Raising a lower bound with T1 and T2 operators, a few at a time: one C–O σ bond and one O–H σ bond of propiolic acid with its O5–H7 bond stretched to 1.30 Å

Propiolic acid (C₃H₂O₂, SMILES C#CC(=O)O, with its heavy atoms numbered from the left), with its O5–H7 bond stretched from 0.97 to 1.30 Å. Bond lengths in Å: C3–O5 1.34. We keep 4 electrons in 4 atom-centred combinations of RHF/6-31G* orbitals, and freeze the other 32. They are 1 = sp(C3→O5), 2 = sp(O5→C3), 3 = sp(O5→H7), 4 = s(H7).

Let a_p and b_p remove an up and a down electron from orbital p, and E_pq = a_p†a_q + b_p†b_q. Then H = Σ h_pq E_pq + ½ Σ (pq|rs) (E_pq E_rs − δ_qr E_ps) is defined by these rounded integrals, with h_pq = h_qp and (pq|rs) = (qp|rs) = (rs|pq). Any others are set to zero. That can drop small repulsion integrals, apart from their mean field, which we add to h. With that and the rounding, this H is only a model of the active space. Energies are in millihartree.
h11 = −1800, h22 = −2783, h33 = −2643, h44 = −1574, h12 = −628, h13 = −110, h14 = −27, h23 = −221, h24 = −47, h34 = −226
(11|11) = 804, (11|22) = 570, (11|33) = 437, (11|44) = 268, (22|22) = 1065, (22|33) = 800, (22|44) = 351, (33|33) = 933, (33|44) = 442, (44|44) = 739
(12|12) = 20, (13|13) = 8, (23|23) = 76, (24|24) = 3, (34|34) = 12
(11|12) = 41, (11|13) = −15, (11|14) = −17, (11|23) = 17, (11|24) = 10, (11|34) = −2, (22|12) = 23, (22|13) = 8, (22|14) = −8, (22|23) = 23, (22|24) = 24, (22|34) = −30, (33|12) = −3, (33|13) = 24, (33|14) = −4, (33|23) = 44, (33|24) = 14, (33|34) = −14, (44|12) = 2, (44|13) = 18, (44|14) = −6, (44|23) = 19, (44|24) = −3, (44|34) = 17
(12|13) = −2, (12|23) = 5, (12|34) = 2, (13|23) = 2, (14|23) = 2, (23|24) = −6, (23|34) = 6, (24|34) = −2

E₀ is the lowest energy of this finite-basis H for 4 electrons with total spin 0. ⟨H⟩ is linear in the moments γ_pq = ⟨E_pq⟩ and Γ(pq|rs) = ⟨E_pq E_rs⟩ − δ_qr γ_ps, the spin-free one- and two-electron reduced density matrices (RDMs). As H is real, we can take the state to be real, with γ_pq = γ_qp and Γ(pq|rs) = Γ(rs|pq) = Γ(qp|sr). Minimizing ⟨H⟩ over all values of the moments that meet a chosen set of necessary conditions is a semidefinite program, and gives a lower bound (the variational 2-RDM method, or bootstrap).

Our operators are the excitations E_pq, the triplet excitations M_pq = √6 b_p†a_q, the singlet pairs S_pq = b_q a_p + b_p a_q, the triplet pairs T_pq = √6 a_q a_p, the hole pairs S† and T†, and c_p = √2 a_p and c†. The square roots only clear fractions. Averaging a state over all directions of its spin leaves γ and Γ unchanged, so we always do so, for trial states too. Then γ and Γ determine the averages of our operators' products, through ⟨a_p†a_q⟩ = γ_pq/2, ⟨a_p†b_r†b_s a_q⟩ = [2Γ(pq|rs) + Γ(ps|rq)]/6 and ⟨a_p†a_r†a_s a_q⟩ = [Γ(pq|rs) − Γ(ps|rq)]/6, and the same with a and b exchanged.

The N-representability conditions that we impose are:
- Sum rules, two for the number of electrons and one for the total spin: Σ γ_pp = 4, Σ_r Γ(pq|rr) = 3γ_pq and Σ_r Γ(pr|rq) = 0.
- The square O†O has ⟨O†O⟩ ≥ 0 for every real combination O of the operators in a chosen basis, so that their moment matrix ⟨A†B⟩ is positive semidefinite. It has a block for each type of operator, and the constant 1 counts as type E. Complete blocks give the P (S, T), Q (S†, T†) and G (E, M) conditions.

For a cubic operator O, the three-body terms cancel in the anticommutator {O†, O} = O†O + OO†, which we take as its square. So ⟨{O†, O}⟩ ≥ 0 is one more condition on the same moments (Erdahl). Cubic operators in the basis get blocks of their own, with entries ⟨{A†, B}⟩. The blocks Ec and Ma hold the products E_pq c_r (spin 1/2) and M_pq a_r (spin 3/2), and if complete they give the T2 condition. Sc and Ta hold S_pq c_r (spin 1/2) and T_pq a_r (spin 3/2), and give T1. Not all are independent, as S_pq c_r + S_qr c_p + S_rp c_q = 0. As in the T2′ condition, block Ec can also take linear operators L′ and L″, through ⟨(O + L′)†(O + L′) + (O + L″)(O + L″)†⟩ ≥ 0. We still write this as ⟨{O†, O}⟩, counting L′ and L″ among O's terms and marking them, as in c1′ and c1″.

This H is small enough to diagonalize, so we do that first. To make a trial state, we take the main kets of the exact lowest state, and optimize and round their amplitudes. This trial state, which we don't normalize, gives an upper bound. In its kets, pq creates the singlet pair a_p†b_q† + a_q†b_p†, and pp creates a_p†b_p†.
ψ = 500|22 33⟩ + 476|22 34⟩ + 459|12 33⟩ + 396|12 34⟩ + 312|11 33⟩ + 234|11 34⟩ + 222|22 44⟩ + 157|12 44⟩ + 82|11 44⟩ − 67|24 33⟩ − 51|14 33⟩ + 18|23 44⟩ + 15|14 23⟩ − 14|11 23⟩ − 11|33 44⟩ − 10|11 22⟩ + 10|13 44⟩ − 8|11 24⟩ + 6|13 22⟩
Its energy is U ≈ −7468.554, and its correlation energy, counted from the determinant of its most occupied natural orbitals, is 46. The orbitals hold 0.73, 1.26, 1.33 and 0.68 electrons. By the gap we mean U minus the lower bound, and by a gain or loss a rise or fall of the lower bound. We also use E₀ to judge our progress and decide when to stop.

We start with every linear and quadratic operator in the basis. The bound is then −7469.449.

At each step we look for single operators or small groups that would rule out the current minimizer, and shortlist them, mainly by cheap estimates that use ψ. We try each candidate by solving again, and keep the one that raises the bound most per operator. Those that we show or work through are picked afterwards: the winner, and a sample that favours large gains and violations. Choices are made before rounding, and ties or very near ties are broken arbitrarily. Gains, losses and computed bounds follow from the rounded gaps, so a very small gain or loss shows as zero. Moments, matrix entries, weights and other diagnostics are each rounded from unrounded values, so they can disagree in the last digits, or show as zero when small. Numbers are computed in floating point unless they are called proved. Proved bounds are rounded outwards, and the windows between them come from the printed numbers, as do percentages. By the minimizer we mean the optimal moments, taken near their analytic centre if they aren't unique.

The dual solution is a certificate: it writes ⟨H⟩ as the bound plus nonnegative terms, such as weighted squares. A term's slack is its value in ψ, so the slacks add up to the gap and show where the bound, or ψ, falls short. In a tight certificate, an operator's square can therefore have a large weight only if the operator nearly annihilates ψ. A certificate's split into squares isn't unique, so squares that we quote in different places can come from different splits.

Step 1. The gap is 0.895. We try 15 candidates, and show 7.
Slack in each block or other part of the certificate, leaving out any that rounds to zero: E 0.55, M 0.23, S 0.06, S† 0.04, T 0.01, T† 0.01.
Terms with most slack, taking at most one from each block: the square of E22 + 0.88 E11 + 0.3 E32 − 2.05 + … with weight 495 has 0.26; the square of M33 − 0.95 M22 + 0.88 M44 + 0.72 M21 + … with weight 32 has 0.18.
Gains from some candidates: E13c4, E14c1, E14c4, E23c1 and E23c4 → 0.022; M21a4, M31a4, M41a3, M41a4 and M42a4 → 0.177; M31a3, M32a3 and M32a4 → 0.001; M31a4, M41a3, M41a4 and M42a4 → 0.067; M41a3, M41a4 and M42a4 → 0.011; S11c2, S13c2, S24c3, S33c2 and S44c2 → 0.017; S11c3, S11c4, S12c3, S22c3 and S22c4 → 0.071.
A larger group can help where its members can't. So when progress is slow, we may also add many of a block's operators at once, and repeatedly drop those that the certificate needs least. Of the groups along the way that are small enough for one step (never over 14) and keep over 15% of the gain that the pruning starts with, we take the one that gains most per operator. Blocks that are hardly violated or lack fewer than four operators are left out. A dash means that the operators added gain too little to be worth pruning, or that pruning left no such group. In block Ec the pruning starts from only 64 of the missing operators.
block | lowest eigenvalue if complete | missing operators | gain from all | group left by pruning | its gain | per operator
Ec | −0.0076 | 72 | 0.892 | E12c3, E13c2, E13c3, E13c4, E14c4, E23c1, E23c4, E24c1, E24c3, E31c3, E33c2, E34c2, E41c4, c1′ | 0.167 | 0.012
Ma | −0.0068 | 24 | 0.808 | M21a2, M21a3, M21a4, M22a4, M23a4, M31a4, M32a4, M33a4, M41a3, M41a4, M42a3 | 0.609 | 0.055
Sc | −0.0085 | 24 | 0.808 | S11c2, S11c3, S11c4, S13c2, S13c4, S14c3, S23c1, S24c1, S33c1, S33c2, S44c1, S44c2 | 0.656 | 0.055
We keep M21a2, M21a3, M21a4, M22a4, M23a4, M31a4, M32a4, M33a4, M41a3, M41a4 and M42a3.

If a square averages to −v at the minimizer, forcing it up to zero should raise the bound by about kv²/2, where k is its stiffness. A new operator often gains more than that, since it allows other squares too. One extra solve gives the stiffness of every square: 1/k = gᵀ(∇²Φ)⁻¹g, where g is the gradient of that average with respect to the independent moments, and Φ = −μ Σ log det is the interior-point solver's barrier, summed over the blocks and scalar inequalities, at the central path's point with μ = gap/200.

Step 2. The gap is 0.286. We try 11 candidates, and show 8.
Slack by part: E 0.144, M 0.028, S 0.040, S† 0.025, T 0.008, T† 0.008, Ma 0.033.
Terms with most slack: the square of E11 + 0.95 E21 − 0.67 E22 − 0.58 E33 + … with weight 217 has 0.09; the square of M22 − 0.97 M21 − 0.84 M34 + 0.63 M33 + … with weight 18 has 0.022; the square of S44 − 0.96 S34 + 0.63 S14 + 0.47 S33 + … with weight 37 has 0.022.
The minimizer has Γ(24|42) = −0.4160 (−0.4177 in ψ; coefficient 3 in ⟨H⟩, counting every term with this moment) and γ13 = 0.0547 (0.0541 in ψ; coefficient −220 in ⟨H⟩). For A = M23a4, B = M13a4, C = M33a4 and D = M21a2,
⟨{A†, A}⟩ = 3γ22 − 2Γ(22|33) − 2Γ(22|44) − Γ(23|32) − Γ(24|42) + Γ(33|44) − Γ(34|43) = 0.00858
⟨{A†, B}⟩ = 3γ12 − 2Γ(12|33) − 2Γ(12|44) − Γ(13|32) − Γ(14|42) = −0.01047, ⟨{B†, B}⟩ = 3γ11 − 2Γ(11|33) − 2Γ(11|44) − Γ(13|31) − Γ(14|41) + Γ(33|44) − Γ(34|43) = 0.01521
⟨{A†, C}⟩ = 3γ23 − 3Γ(23|33) − 2Γ(23|44) − Γ(24|43) = 0.00349, ⟨{B†, C}⟩ = 3γ13 − 3Γ(13|33) − 2Γ(13|44) − Γ(14|43) = −0.00218, ⟨{C†, C}⟩ = 3γ33 − 3Γ(33|33) − Γ(33|44) − 2Γ(34|43) = 0.00354
⟨{A†, D}⟩ = Γ(13|24) − Γ(14|23) = −0.00264, ⟨{B†, D}⟩ = 0, ⟨{C†, D}⟩ = 0, ⟨{D†, D}⟩ = 3γ22 − Γ(11|22) − 2Γ(12|21) − 3Γ(22|22) = 0.0162
So O = A + 0.6B − 0.6C + 0.2D has ⟨{O†, O}⟩ = −0.00026, against 0.00056 in ψ.
Adding M13a4 would give the enlarged matrix the lowest eigenvalue −0.0010, whose eigenvector's square has stiffness 71000, which suggests a gain of 0.036. It gains 0.035.
Other candidates:
add | lowest eigenvector of the enlarged matrix | eigenvalue −v | eigenvector's square in ψ | k | kv²/2 | gain
M11a2 | 0.6 M11a2 − 0.6 M21a2 − 0.3 M41a4 − 0.2 M33a4 + … | −0.00050 | 0.000044 | 110000 | 0.014 | 0.032
M11a3 | 0.9 M21a2 + 0.3 M32a4 + 0.3 M41a4 + 0.06 M11a3 + … | −0.00042 | 0.000047 | 530000 | 0.047 | 0.043
M22a3 | 0.9 M21a2 + 0.3 M41a4 + 0.3 M32a4 − 0.06 M22a3 + … | −0.00042 | 0.000043 | 520000 | 0.046 | 0.046
M31a2 | 0.8 M31a2 − 0.4 M21a2 − 0.3 M41a4 + 0.2 M41a3 + … | −0.00065 | 0.000046 | 190000 | 0.040 | 0.063
M32a3 | 0.6 M33a4 − 0.4 M32a3 + 0.4 M21a2 − 0.3 M41a3 + … | −0.0013 | 0.00006 | 37000 | 0.031 | 0.045
M42a4 | 0.5 M33a4 + 0.5 M42a4 − 0.4 M32a4 − 0.3 M41a3 + … | −0.0016 | 0.00004 | 33000 | 0.042 | 0.048
M43a4 | 0.7 M43a4 − 0.6 M21a2 + 0.3 M23a4 + 0.2 M33a4 + … | −0.00052 | 0.000023 | 150000 | 0.020 | 0.025
We keep M31a2, which takes two electrons from sp(C3→O5) and sp(O5→C3) and puts one into sp(O5→H7).

Step 3. The gap is 0.223. We try 16 candidates, and show 6.
add | eigenvector | −v | in ψ | k | kv²/2 | gain
M11a2 | 0.6 M11a2 − 0.5 M21a2 + 0.3 M31a2 − 0.3 M41a4 + … | −0.00056 | 0.000051 | 120000 | 0.019 | 0.027
M12a3 | 0.8 M21a2 − 0.4 M23a4 + 0.2 M32a4 + 0.09 M12a3 + … | −0.00030 | 0.000050 | 180000 | 0.008 | 0.010
M12a4 | 0.6 M21a2 + 0.4 M32a4 + 0.4 M41a4 + 0.2 M12a4 + … | −0.00025 | 0.000029 | 150000 | 0.005 | 0.009
M32a3 | 0.6 M33a4 − 0.4 M32a3 − 0.4 M41a3 − 0.3 M32a4 + … | −0.0016 | 0.00007 | 46000 | 0.059 | 0.073
M41a2 | 0.7 M41a2 − 0.4 M41a4 − 0.3 M32a4 + 0.3 M41a3 + … | −0.0013 | 0.00004 | 74000 | 0.063 | 0.070
M42a4 | 0.6 M33a4 + 0.5 M42a4 − 0.4 M41a3 − 0.4 M32a4 + … | −0.0017 | 0.00004 | 50000 | 0.072 | 0.069
We keep M32a3, which takes two electrons from sp(O5→C3) and sp(O5→H7) and puts one into sp(O5→H7). To see why M41a3 and M32a3 go together, note that M41a3|12 33⟩ = −M32a3|22 34⟩. These kets have amplitudes 459 and 476 in ψ, so they cancel in M41a3 + 0.96 M32a3. Its square averages to 0.10 in ψ, against 1.1 for M41a3 alone. The new certificate has M32a3 in the square of M41a3 − 0.76 M33a4 − 0.59 M41a4 + 0.53 M32a3 + …, with weight 42.

Step 4. The gap is 0.150. We try 17 candidates, and show 6.
Terms with most slack: the square of E22 − 0.92 E21 − 0.63 E11 − 0.95 + … with weight 268 has 0.081; the square of M22 − 0.85 M21 − 0.47 M24 + 0.41 M33 + … with weight 38 has 0.019.
add | eigenvector | −v | in ψ | k | kv²/2 | gain
M11a2 | 0.6 M11a2 − 0.4 M21a2 − 0.4 M41a3 + 0.3 M32a4 + … | −0.00042 | 0.000010 | 66000 | 0.006 | 0.006
M11a3, M12a4 | 0.6 M12a4 − 0.4 M33a4 + 0.4 M21a4 + 0.3 M22a4 + … | −0.00082 | 0.000016 | 21000 | 0.007 | 0.020
M12a3, M12a4, M41a2 | 0.5 M41a2 − 0.4 M12a4 + 0.3 M21a3 − 0.3 M21a4 + … | −0.0010 | 0.00002 | 18000 | 0.009 | 0.044
M13a4 | 0.8 M13a4 − 0.4 M33a4 + 0.3 M23a4 − 0.2 M41a3 + … | −0.00049 | 0.000030 | 52000 | 0.006 | 0.014
M41a2 | 0.8 M41a2 − 0.4 M21a2 − 0.3 M41a3 − 0.3 M31a2 + … | −0.00063 | 0.000012 | 69000 | 0.014 | 0.017
M43a4 | 0.6 M43a4 + 0.5 M23a4 − 0.3 M32a4 − 0.2 M42a3 + … | −0.00053 | 0.000022 | 51000 | 0.007 | 0.009
We keep M41a2, which takes two electrons from sp(C3→O5) and sp(O5→C3) and puts one into s(H7).

Step 5. The gap is 0.133. We try 11 candidates, and show 7.
add | eigenvector | −v | in ψ | k | kv²/2 | gain
M12a3 | 0.5 M41a2 − 0.4 M23a4 + 0.4 M21a2 + 0.1 M12a3 + … | −0.00025 | 0.000023 | 110000 | 0.003 | 0.004
M12a3, M12a4 | 0.4 M31a2 + 0.4 M12a4 + 0.4 M21a4 − 0.3 M21a3 + … | −0.00058 | 0.000020 | 32000 | 0.005 | 0.027
M12a3, M22a3 | 0.6 M21a3 + 0.4 M41a2 + 0.4 M12a3 + 0.3 M41a3 + … | −0.00066 | 0.000018 | 30000 | 0.007 | 0.012
M12a4 | 0.7 M31a2 − 0.4 M23a4 + 0.3 M33a4 + 0.2 M12a4 + … | −0.00030 | 0.000009 | 64000 | 0.003 | 0.005
M13a4 | 0.7 M13a4 + 0.4 M41a3 − 0.4 M41a4 + 0.3 M31a4 + … | −0.00040 | 0.000020 | 8500 | 0.001 | 0.003
M22a3 | 0.6 M23a4 − 0.5 M31a2 − 0.5 M21a2 + 0.06 M22a3 + … | −0.000092 | 0.0000027 | 690000 | 0.003 | 0.004
M42a4 | 0.6 M41a2 + 0.5 M42a4 − 0.3 M21a2 − 0.3 M32a4 + … | −0.00012 | 0.000007 | 260000 | 0.002 | 0.002
We keep M12a3 and M12a4.

Step 6. The gap is 0.106. We try 6 candidates.
Terms with most slack: the square of E22 − 0.69 E21 + 0.6 E33 − 1.43 + … with weight 256 has 0.066.
add | eigenvector | −v | in ψ | k | kv²/2 | gain
M13a4 | 0.7 M13a4 − 0.3 M33a4 + 0.3 M22a4 + 0.2 M21a4 + … | −0.00019 | 0.000007 | 230000 | 0.004 | 0.007
M11a2 | 0.6 M11a2 + 0.5 M31a2 − 0.4 M21a2 + 0.3 M41a2 + … | −0.00011 | 0.000008 | 280000 | 0.002 | 0.007
M11a3 | 0.6 M21a2 − 0.4 M21a3 − 0.4 M12a3 + 0.3 M11a3 + … | −0.00015 | 0.000010 | 150000 | 0.002 | 0.005
M22a3 | 0.6 M21a2 − 0.4 M21a3 − 0.4 M12a3 − 0.3 M22a3 + … | −0.00016 | 0.000012 | 130000 | 0.002 | 0.006
M42a4 | 0.5 M42a4 + 0.5 M31a2 + 0.3 M41a2 − 0.3 M21a2 + … | −0.000094 | 0.000010 | 310000 | 0.001 | 0.007
M43a4 | 0.7 M43a4 + 0.4 M41a3 − 0.3 M41a4 + 0.3 M31a4 + … | −0.00011 | 0.000019 | 300000 | 0.002 | 0.006
We keep M13a4, which takes two electrons from sp(O5→H7) and s(H7) and puts one into sp(C3→O5). The new certificate has M13a4 in the square of M13a4 − 0.54 M33a4 + 0.44 M23a4 + 0.42 M21a2 + …, with weight 39, and its cross terms with M13a4 supply −128 of the coefficient −220 of γ13 in ⟨H⟩.

Step 7. The gap is 0.099. We try 5 candidates.
Slack by part: E 0.065, M 0.006, S 0.014, S† 0.007, Ma 0.007.
add | eigenvector | −v | in ψ | k | kv²/2 | gain
M22a3 | 0.5 M21a2 − 0.4 M21a3 − 0.4 M41a3 − 0.3 M22a3 + … | −0.000081 | 0.000016 | 990000 | 0.003 | 0.005
M11a2 | 0.7 M11a2 − 0.3 M41a4 + 0.3 M41a2 + 0.2 M41a3 + … | −0.000084 | 0.000011 | 410000 | 0.001 | 0.005
M11a3 | 0.5 M21a2 − 0.4 M13a4 − 0.3 M21a3 + 0.3 M11a3 + … | −0.000075 | 0.000013 | 1200000 | 0.003 | 0.005
M42a4 | 0.6 M42a4 + 0.4 M32a3 − 0.3 M41a4 + 0.3 M41a2 + … | −0.000063 | 0.000011 | 560000 | 0.001 | 0.005
M43a4 | 0.8 M43a4 − 0.3 M13a4 − 0.2 M41a4 + 0.2 M41a3 + … | −0.000080 | 0.000010 | 450000 | 0.001 | 0.004
We keep M22a3, which takes two electrons from sp(O5→C3) and sp(O5→H7) and puts one into sp(O5→C3).

Step 8. The gap is 0.094. We try 5 candidates.
As a check, we then solve for each operator not yet in block Ma, with these gains: M11a2 → 0.002; M11a3 → 0.004; M11a4 → 0.000; M31a3 → 0.000; M42a4 → 0.002; M43a4 → 0.004.
The best of these is also the best of our candidates. We keep M11a3, which takes two electrons from sp(C3→O5) and sp(O5→H7) and puts one into sp(C3→O5). Note that M11a3|12 33⟩ = −M22a3|12 33⟩. So this ket of ψ is annihilated by M11a3 + M22a3. Its square averages to 0.022 in ψ, against 1.5 for M11a3 alone. The new certificate has M11a3 in the square of M11a3 + 0.9 M22a3 + 0.61 M21a2 − 0.19 M41a4 + …, with weight 74, and its cross terms with M11a3 supply 28 of the coefficient 36 of Γ(13|44) in ⟨H⟩.

Step 9. The gap is 0.090. We try 2 candidates.
Gains from some candidates: M11a2 → 0.003; M42a4 → 0.003.
We keep M11a2, which takes two electrons from sp(C3→O5) and sp(O5→C3) and puts one into sp(C3→O5). The new certificate has M11a2 in the square of M33a4 + 0.8 M11a2 − 0.5 M13a4 − 0.47 M11a3 + …, with weight 93.

With 20 operators added, the bound is −7468.641 and the gap is 0.087. We stop here, because we find no single operator or small group that rules out the minimizer. Adding many operators at once and pruning them gives no useful small group either.

To judge what completing one block would gain, we can add up kv²/2 over the negative eigenvectors that it would have at the last minimizer:
block | lowest eigenvalue | Σ kv²/2 | gain
Ec | −0.0011 | 0.048 | 0.084
Ma | 0 | 0 | 0.000
Sc | 0 | 0 | 0.000
Ta | 0 | 0 | 0.000
Completing every cubic block would leave a gap of 0.003.

A cheaper search takes the candidate with the highest score per operator at each step, without trying the others. Let −v be the lowest eigenvalue that the candidate's block would have at the minimizer, and s the average in ψ of that eigenvector's square. To offset the factors √6, we divide the violations in blocks Ma and Ta by 1.5 before comparing them. From the same start, each score picks up to 13 operators, and stops sooner if it finds no candidate that fits. These are its picks, and the gap after each:
By the violation v: S33c2, S34c1, S34c2 and S44c2 → 0.868; S14c3 → 0.783; S11c2 and S11c3 → 0.662; S13c2 → 0.566; S23c1 → 0.493; S22c1 → 0.381; S24c3 → 0.331; S33c1 → 0.248; S22c3 → 0.209.
By the relative violation v/(v + s): M12a3, M21a3, M31a2 and M41a2 → 0.862; M13a4 → 0.835; M21a2 → 0.785; M33a4 → 0.639; M42a3 → 0.586; M43a4 → 0.450; M11a2 → 0.378; M22a3 → 0.332; M41a3 → 0.305; M41a4 → 0.274.
By their product v²/(v + s): S33c2, S34c1, S34c2 and S44c2 → 0.868; S22c3 → 0.734; S11c2 and S23c1 → 0.675; S22c1 → 0.634; S13c2 → 0.539; S44c1 → 0.412; S22c4 → 0.283; S33c4 → 0.212; S33c1 → 0.187.
By the estimate kv²/2, capped at gap × v/(v + s): M31a3, M32a3, M32a4 and M42a3 → 0.858; M21a4 → 0.816; M11a3 and M12a3 → 0.755; M21a2 → 0.587; M23a4 → 0.417; M33a4 → 0.327; M31a4 → 0.270; M41a2 → 0.227; M21a3 → 0.195.
The search above, which also added many operators at once and pruned them, left 0.150 after 13 operators.

The sum-of-squares certificate for the conditions that we chose, rounded to rational numbers and verified in exact arithmetic, proves E₀ ≥ −7468.642. These are some of its main squares:
weight | operator | slack
181 | S12† + 0.79 S22† + 0.42 S11† + 0.3 S23† + … | 0.005
151 | S12 − 0.77 S11 − 0.44 S22 + 0.27 S14 + … | 0.006
102 | M33a4 + 0.73 M11a2 − 0.52 M13a4 + 0.29 M41a3 + … | 0.002
71 | M21a2 + 0.79 M11a3 − 0.6 M13a4 + 0.53 M41a2 + … | 0.001
48 | M23a4 − 0.52 M21a4 − 0.51 M12a4 − 0.47 M32a4 + … | 0.001
35 | M13a4 + 0.98 M22a3 + 0.96 M21a3 + 0.74 M12a3 + … | 0.003
The operator S12 − 0.8 S22 takes an electron from the antibonding combination of sp(C3→O5) and sp(O5→C3), φ1 − 0.8φ2 (where φ_p is orbital p), which holds only 0.013 electrons. So its square averages to only 0.008 in ψ, against 1.0 for S12 alone.
Note that (M12a4)†|11 33⟩ = −(M21a4)†|22 33⟩. These kets have amplitudes 312 and 500 in ψ, so they cancel in the adjoint of M12a4 + 0.62 M21a4. Its square averages to 0.42 in ψ, against 1.2 for M12a4 alone.
Note that M21a3|11 33⟩ = −M12a3|22 33⟩. These kets have amplitudes 312 and 500 in ψ, so they cancel in M21a3 + 0.62 M12a3. Its square averages to 0.43 in ψ, against 1.3 for M21a3 alone.

With the trial state, we have proved −7468.642 ≤ E₀ ≤ −7468.554, a window of 0.088, or 0.19% of ψ's correlation energy. Our earlier diagonalization gave E₀ ≈ −7468.557, so the lower bound is off by 0.085 and the upper by 0.003.